Moment hierarchy for the spin-2 Heisenberg model on the stacked square-hexagon-dodecagon lattice, J = (0.4, 1, 1, 0.5)

Spins 2 sit on the infinite stacked square-hexagon-dodecagon lattice (identical layers directly above each other). Its 3D cell has twelve sites (A1 to A12), and A10(−1,1,0) is A10 shifted by (−1,1,0) cells. Each cell's 30 bonds form four symmetry classes:
class 1, J₁ = 0.4: A1–A4, A2–A3, A5–A6, A7–A9, A8–A11, A10–A12 (in a layer, making dimers)
class 2, J₂ = 1: A1–A2, A3–A4, A5–A11, A6–A8, A7–A10, A9–A12 (in a layer, making dimers)
class 3, J₃ = 1: A1–A5, A2–A10(−1,1,0), A3–A8(0,1,0), A4–A9, A6–A7, A11–A12(−1,0,0) (in a layer, making dimers)
class 4, J₄ = 0.5: A1–A1(0,0,1), A2–A2(0,0,1), A3–A3(0,0,1), A4–A4(0,0,1), A5–A5(0,0,1), A6–A6(0,0,1), A7–A7(0,0,1), A8–A8(0,0,1), A9–A9(0,0,1), A10–A10(0,0,1), A11–A11(0,0,1), A12–A12(0,0,1) (between layers, making chains)
H = Σ J Sᵢ·Sⱼ counts each bond once, with ħ = 1. Bound the ground-state energy per site, e.

Bounds and proved ranges are rounded outwards (lower ends down, upper ends up), and a tiny safety margin can shift even round values. Gaps and percentages come from the printed numbers.

Let c₁, c₂, c₃, c₄ be the means of ⟨S·S⟩ over each class. Then e = 0.2 c₁ + 0.5 c₂ + 0.5 c₃ + 0.5 c₄. Squares give a first bound. Their four-spin terms cancel by S×S = iS, and an unbonded pair is given its extreme S·S.
Let S be A1's spin, and L₁ the spin of A4, L₂ the spin of A2, L₃ the spin of A5 and L₄ the sum over A1(0,0,1), A1(0,0,−1). For U = −7.49 S − 0.77 L₁ − 2L₂ − 2L₃ − 0.96 L₄ + iS×(0.38 L₁ + L₂ + L₃ + 0.48 L₄) and V = 14.97 + S·(0.38 L₁ + L₂ + L₃ + 0.48 L₄),
  0 ≤ U†·U + V² = 560.7015 + 27.8746 S·L₁ + 69.88 S·L₂ + 69.88 S·L₃ + 34.7904 S·L₄ + 1.4593 L₁² + 7.64 L₁·L₂ + 7.64 L₁·L₃ + 3.6672 L₁·L₄ + 10L₂² + 20L₂·L₃ + 9.6 L₂·L₄ + 10L₃² + 9.6 L₃·L₄ + 2.304 L₄².
On average S·L₁ = c₁, S·L₂ = c₂, S·L₃ = c₃, S·L₄ = 2c₄, L₁² = 6, L₁·L₂ ≤ 4, L₁·L₃ ≤ 4, L₁·L₄ ≤ 8, L₂² = 6, L₂·L₃ ≤ 4, L₂·L₄ ≤ 8, L₃² = 6, L₃·L₄ ≤ 8 and L₄² ≤ 20, so 27.8746 c₁ + 69.88 c₂ + 69.88 c₃ + 69.5808 c₄ ≥ −1059.5949.
Multiplying by 0.007155 gives e ≥ −7.58141 + R, with the remainder R = 0.00056 c₁ + 0.000009 c₂ + 0.000009 c₃ + 0.00215 c₄ (rounded away from zero). Since c₁ ≥ −6, c₂ ≥ −6, c₃ ≥ −6 and c₄ ≥ −6, R ≥ −0.01637. So e ≥ −7.5978.

Any state bounds e from above. These repeat a unit along the given cell vectors, perhaps with commuting or disjoint gates on top, so that interval arithmetic can evaluate them on the infinite lattice.
optimized unit | repeated by | e ≤
24 unentangled spins | (1,0,0) (0,1,0) (0,0,2) | −6.8 + 10⁻⁶
24 spins with 60 commuting gates exp(−iθSᶻSᶻ), one a bond, in local axes | (1,0,0) (0,1,0) (0,0,2) | −7.2050
four 6-site clusters | (1,0,0) (0,1,0) (0,0,2) | −7.0752
four 6-site clusters joined by four 2-site gates | (1,0,0) (0,1,0) (0,0,2) | −7.1330

The matrix ⟨P†Q⟩ over any list of operators is positive semidefinite in every state. A ground state averaged over symmetries keeps its energy, so entries can be equated under translations and 24 point operations, and many vanish or coincide by spin symmetries and time reversal. Optimizing over the remaining entries, or moments, is a semidefinite program, whose dual certificate is verified in interval arithmetic. The list is centred on A1, with 1 included, and reach is the sum of an operator's sites' distances from the centre, in bonds. For example, with A1, A4, A2 as sites 0 to 2, the matrix's real part, summed over components, includes
P \ Q | S₀ | S₁ | S₂ | iS₀×S₁ | iS₀×S₂
S₀ | 6 | c₁ | c₂ | −c₁ | −c₂
S₁ | c₁ | 6 | ⟨S₁·S₂⟩ | c₁ | 0
S₂ | c₂ | ⟨S₁·S₂⟩ | 6 | 0 | c₂
iS₀×S₁ | −c₁ | c₁ | 0 | 36 − c₁ − ⟨(S₀·S₁)²⟩ | 6⟨S₁·S₂⟩ − Re⟨(S₀·S₁)(S₀·S₂)⟩
iS₀×S₂ | −c₂ | 0 | c₂ | 6⟨S₁·S₂⟩ − Re⟨(S₀·S₁)(S₀·S₂)⟩ | 36 − c₂ − ⟨(S₀·S₂)²⟩

rung | operators added (how many) | moments | e ≥ | relative gap to −7.2050 | uncertified c₁, c₂, c₃, c₄ | seconds
1 | Sᵢ to reach 1 (6) | 11 | −10.2001 | 42% | −6.00, −6.00, −6.00, −6.00 | <0.1
2 | Sᵢ to reach 3 (44) | 99 | −10.2001 | 42% | −6.00, −6.00, −6.00, −6.00 | <0.1
3 | Sᵢ·Sⱼ on bonds to reach 3 (25) | 193 | −10.2001 | 42% | −6.00, −6.00, −6.00, −6.00 | <0.1
4 | Sᵢ×Sⱼ on bonds to reach 3 (25) | 347 | −7.4015 | 2.7% | −4.05, −4.52, −4.51, −4.15 | 0.1
5 | rank-2 SᵢSⱼ on bonds to reach 3 (25) | 347 | −7.4014 | 2.7% | −4.05, −4.52, −4.51, −4.15 | 0.1
6 | products of spins two steps apart to reach 2 (69) | 948 | −7.3533 | 2.1% | −4.01, −4.50, −4.49, −4.11 | 0.6
7 | three-spin products to reach 2 (40) | 1173 | −7.3509 | 2.0% | −4.01, −4.50, −4.49, −4.11 | 0.9
8 | Sᵢ to reach 5 (147); Sᵢ·Sⱼ on bonds to reach 5 (70); Sᵢ×Sⱼ on bonds to reach 5 (70); rank-2 SᵢSⱼ on bonds to reach 5 (70) | 4450 | −7.3123 | 1.5% | −3.97, −4.48, −4.47, −4.09 | 15
Rank 2 is the symmetric traceless part of the tensor product, and pairs two steps apart get all three products. Three-spin products live on connected triples, as Sᵢ(Sⱼ·Sₖ) and Sᵢ·(Sⱼ×Sₖ). The levels of a two-arm star require 2c₄ ≥ −10, but rungs 1, 2 and 3 have −12.00, −12.00 and −12.00. Rung 4 has −8.30.

Starting from rung 7's −7.3509, each group of operators is either dropped or extended by one shell, and the extensions' gains were used to choose rung 8:
operators | e ≥ if dropped | next reach (how many) | moments | e ≥ if extended
Sᵢ | −7.5240 | 4 (85) | 1932 | −7.3261
Sᵢ·Sⱼ on bonds | −7.3690 | 5 (70) | 1636 | −7.3506
Sᵢ×Sⱼ on bonds | −7.4058 | 5 (70) | 2090 | −7.3275
rank-2 SᵢSⱼ on bonds | −7.3509 | 5 (70) | 2553 | −7.3508
products of spins two steps apart | −7.3822 | not run | – | –
three-spin products | −7.3533 | 3 (120) | 2536 | −7.3493
Dropping Sᵢ costs most, 0.1731 or 119% of that rung's gap. Of the extensions that were run, that of Sᵢ gains most, 0.0248 or 17% of that rung's gap. Adding Sᵢ×Sⱼ on bonds gained 2.7986 at first, but only 0.0549 of that is lost by dropping them now.

Rung 8 raises the −7.5978 worked out above to −7.3123, with a separate certificate that isn't printed. So −7.3123 ≤ e ≤ −7.2050, which is 0.4050 to 0.5123 below the unentangled state's −6.8. Quantum Monte Carlo on 3072 sites at temperature 1/20 gives an uncertified −7.2776 ± 0.0018, 32% of the way from the lower bound to the upper. Minimizing and maximizing a mean under rung 7 and e ≤ −7.2050 bounds it too.
symmetry-averaged mean | rung 8, uncertified | best trial state | proved range
c₁ | −3.974 | −3.992 | −4.619 to −2.953
c₂ | −4.479 | −4.380 | −4.977 to −3.852
c₃ | −4.469 | −4.380 | not run
c₄ | −4.087 | −4.053 | −4.469 to −3.525
S·S on A1–A4(0,0,1) (2 steps) | 3.701 | not run | 2.794 to 3.982
S·S on A1–A5(0,0,1) (2 steps) | 3.793 | not run | 3.317 to 3.990
S·S on A1–A3(0,0,1) (3 steps) | −3.702 | not run | −4.280 to −2.691
S·S on A1–A4(0,0,2) (3 steps) | −3.659 | not run | not run
S·S on A1–A7(0,0,1) (4 steps) | 3.653 | not run | not run

At other values of the spin S, rung 7 and a state with commuting gates, its repeating unit and angles chosen afresh for each row, give these bounds, beside the rung's uncertified means, all divided by S²:
S | e/S² ≥ | e/S² ≤ | relative gap | c₁ | c₂ | c₃ | c₄ | S·S on A1–A4(0,0,1)
1/2 | −2.3213 | −2.1521 | 7.9% | −0.91 | −1.63 | −1.61 | −1.04 | 0.71
1 | −1.9867 | −1.9097 | 4.0% | −0.99 | −1.27 | −1.26 | −1.04 | 0.87
3/2 | −1.8861 | −1.8366 | 2.7% | −1.00 | −1.17 | −1.17 | −1.03 | 0.92
5/2 | −1.8094 | −1.7804 | 1.6% | −1.00 | −1.10 | −1.10 | −1.02 | 0.95
3 | −1.7907 | −1.7667 | 1.4% | −1.00 | −1.08 | −1.08 | −1.02 | 0.96